Casimir bounds for Fe₄ as a square

Sites 1, 2, 3 are Fe³⁺ (s = 5/2); site 4 is Fe²⁺ (s = 2). H = Σ J Sᵢ·Sⱼ over 4 bonds (model values, cm⁻¹):
J = 50 on 1–2, 2–3
J = −4 on 1–4, 3–4
Bound E₀, the lowest of its 1080 energies, by splitting H into solvable pieces.

Bounds are rounded outwards (lower ones down, upper ones up). Gaps, the slack and its shares come from the printed numbers.

If H is a sum of pieces, E₀ is at least the sum of their lowest eigenvalues. S(A) sums the spins on the sites A, so S(A)² = Σ s(s+1) + 2Σ Sᵢ·Sⱼ. Two such spins of sizes a and b, coupled to c (written a ⊗ b → c), have S(A)·S(B) = [c(c+1) − a(a+1) − b(b+1)]/2. Images are under (1 3).

Minimizing each bond, E₀ ≥ −2×50×(5/2)×(5/2 + 1) − 2×4×2×(5/2) = −915. That would need S₂·S(1,3) = −2×8.75 = −17.5, below its minimum −15.

A star is a site with some of its neighbours. A linear program shares the couplings among stars:
  50 S₂·S(1,3) ≥ −50×(5/2)×(5 + 1) = −750
  −4 S₁·S₄ ≥ −4×(5/2)×2 = −20; likewise S₃·S₄
So E₀ ≥ −750 − 2×20 = −790. Bicliques such as S(1,3)·S(2,4) gain nothing.

Any state's mean energy bounds E₀ from above. A collinear state with 2 down satisfies every bond and gives −2×312.5 − 2×20 = −665. In a coupled state Sᵢ acts as gᵢS(A) (projection theorem), with g = 1 at first. Joining A to B adds the energy K times the product S(A)·S(B), where K = Σ J gᵢgⱼ over the bonds between them:
  Align S(1,3) to 5: g = 1/2.
  S(1,3) with S₂, 5 ⊗ 5/2 → 5/2: product (8.75 − 30 − 8.75)/2 = −15, K = 2×50×(1/2) = 50, energy −750; g scales by (30 − 15)/8.75 = 12/7 and −5/7.
  S(1,2,3) with S₄, 5/2 ⊗ 2 → 9/2: product (24.75 − 8.75 − 6)/2 = 5, K = −2×4×(6/7) = −48/7, energy −240/7.
So E₀ ≤ −750 − 240/7 = −5490/7, with S = 9/2.

method | certified E₀ | relative gap to −785.083
4 bonds | ≥ −915.00 | 17%
+ 4 stars | ≥ −790.00 | 0.63%
+ 1 biclique | ≥ −790.00 | 0.63%
+ mixtures of S(A)², S(B)², S(A)·S(B) (<0.1 s) | ≥ −790.00 | 0.63%
SDP, ⟨O†O⟩ ≥ 0 for O linear in the spins (4 moments, <0.1 s) | ≥ −932.97 | 19%
SDP, O quadratic (17 moments, <0.1 s) | ≥ −785.111 | 0.0036%
collinear | ≤ −665.00 | 15%
coupled | ≤ −784.28 | 0.10%
diagonalization (blocks ≤ 22, <0.1 s) | −785.084 to −785.083 | 0

Uncertified ⟨Sᵢ·Sⱼ⟩, averaged over images, in the ground state (coupled state in brackets): −7.49 (−7.50) on 1–2, 4.47 (4.29) on 1–4. The last split's slack, −785.083 + 790 = 4.917, divides among its pieces by how far their means in that state (from unrounded correlations) exceed their minima:
piece | mean | minimum | share with images
−4 S₁·S₄ | −17.89 | −20 | 86%
50 S₂·S(1,3) | −749.31 | −750 | 14%

Diagonalization finds S = 9/2 for the ground state. It puts other total spins, led by 7/2, above −754.38, so at least 30.703 cm⁻¹ higher.